Barta bounds for the 4fφ level of CB¹⁰⁺ at R = 1.2

An electron in ℝ³ has H = −½Δ − 6/r_A − 5/r_B in atomic units, with A and B fixed 1.2 apart. With ξ = (r_A+r_B)/1.2 and η = (r_B−r_A)/1.2, 4fφ is ρ³e^(3iφ)f(ξ)g(η), in cylindrical ρ and φ, where f has no node and g has no node. We enclose its energy E without any integral.

Bounds are rounded outwards (lower ones down, upper ones up). Gaps come from the printed bounds.

The atomic ψ = ρ³e^(3iφ)exp(−(3/2)r_A) has Hψ/ψ = −9/8 − 5/r_B, which has no floor. With both cusps, ρ³e^(3iφ)exp(−(3/2)r_A − (5/4)r_B) has Hψ/ψ = −61/32 − (15/8)cos θ, where AB subtends θ at the electron, so −121/32 ≤ E ≤ −1/32.

For E = −(25/18)p², 2r_Ar_B(H−E) acts on fg as the sum of
X = −(ξ²−1)∂² − 8ξ∂ + p²(ξ²−1) − 13.2ξ and Y = −(1−η²)∂² + 8η∂ + p²(1−η²) − 1.2η.
X's lowest eigenvalue α and Y's lowest β grow with p and cancel at 4fφ, so α + β ≥ 0 at some p proves E ≥ −(25/18)p². By Barta's inequality they lie within the ranges of Xf/f and Yg/g for positive trial functions.

From below, take p = 1.557, t = (ξ−1)/(ξ+1) in [0,1), and f = (ξ+1)^(0.24) e^(−1.557ξ)h(t). Then Xf/f has the term (3.114×4.24 − 13.2)ξ ≥ 0.00336, and the rest is −1.7074 − 0.7776t − [t(1−t)²h″ + (4 − 7.748t − 2.48t²)h′]/h. Put h = exp(∫v dt) with v = 0.08. That makes the rest
−2.0274 − 0.1642t + 0.2112t² − 0.0064t³,
whose turning and end values are −2.0274 at t = 0, −2.0596 at 0.40 and −1.9867 at 1. Adding the ξ term's 0.00336, α ≥ −2.057.
Put g = exp(∫v dη) with v = 0.16 + 0.28η. Then Yg/g = 2.4242 − 1.2η − 2.4242η² − (1−η²)(0.3056 + 0.0896η + 0.0784η²) + 8η(0.16 + 0.28η)
= 2.1186 − 0.0096η + 0.0430η² + 0.0896η³ + 0.0784η⁴,
whose turning and end values are 2.1600 at η = −1, 2.1182 at 0.09 and 2.3200 at 1. So β ≥ 2.118, α + β ≥ 0.061, and E ≥ −(25/18)(1.557)² ≥ −3.368. Here and below, coefficients are shown rounded, but each step and value uses the exact ones.

From above, take p = 1.545, and f = (ξ+1)^(0.27) e^(−1.545ξ)h(t). Then Xf/f has the term (3.09×4.27 − 13.2)ξ ≤ −0.0057, and the rest is −1.9143 − 0.8829t − [t(1−t)²h″ + (4 − 7.64t − 2.54t²)h′]/h. Put h = exp(∫v dt) with v = 0.09. That makes the rest
−2.2743 − 0.2034t + 0.2448t² − 0.0081t³,
whose turning and end values are −2.2743 at t = 0, −2.3171 at 0.42 and −2.2410 at 1. Adding the ξ term's −0.0057, α ≤ −2.246.
Put g = exp(∫v dη) with v = 0.16 + 0.26η. Then Yg/g = 2.3870 − 1.2η − 2.3870η² − (1−η²)(0.2856 + 0.0832η + 0.0676η²) + 8η(0.16 + 0.26η)
= 2.1014 − 0.0032η − 0.0890η² + 0.0832η³ + 0.0676η⁴,
whose turning and end values are 2.0000 at η = −1, 2.1015 at −0.02, 2.0922 at 0.48 and 2.1600 at 1. So β ≤ 2.160, α + β ≤ −0.086, and E ≤ −(25/18)(1.545)² ≤ −3.315.

At p = 1.557, α's floor −2.057 becomes −2.49 without the coefficient 0.08. At p = 1.557, β's floor 2.118 becomes 1.04 without the coefficient 0.16 and −0.08 without the coefficient 0.28. Without (ξ+1)^(0.24), Xf/f would fall like −0.744ξ and give no bound.

Tuning p and the polynomials in the two exponents, of the listed degrees in t and η, gives these bounds on E. It starts from a fit to the finite-difference results below. The slack is how far the floors lie under α and β at the true p.
degrees | lower | upper | gap/(−E) | slack under α, β | time
0, 0 | −4.11 | −3.19 | 27% | 0.4, 3 | 5 ms
0, 1 | −3.79 | −3.23 | 17% | 0.4, 2 | 60 ms
1, 2 | −3.356 | −3.343 | 0.39% | 0.003, 0.005 | 0.1 s
1, 3 | −3.3545 | −3.3449 | 0.29% | 0.003, 0.001 | 0.1 s
2, 4 | −3.35391 | −3.35379 | 0.0036% | 0.0002, 0.0001 | 0.1 s
3, 6 | −3.3538424 | −3.3538392 | 9.5×10⁻⁵% | 2×10⁻⁶, 1×10⁻⁶ | 0.2 s

Finite differences, uncertified, give E ≈ −3.35384 and α = −β ≈ −2.118. At degree 2, the best Yg/g touches its floor at −0.76 (weight 0.15) and 0.19 (weight 0.85), the weights being the Lagrange multipliers of the search for the highest floor. As a distribution these have ⟨η⟩ = 0.05 and ⟨η²⟩ = 0.12, against the true 0.04 and 0.12.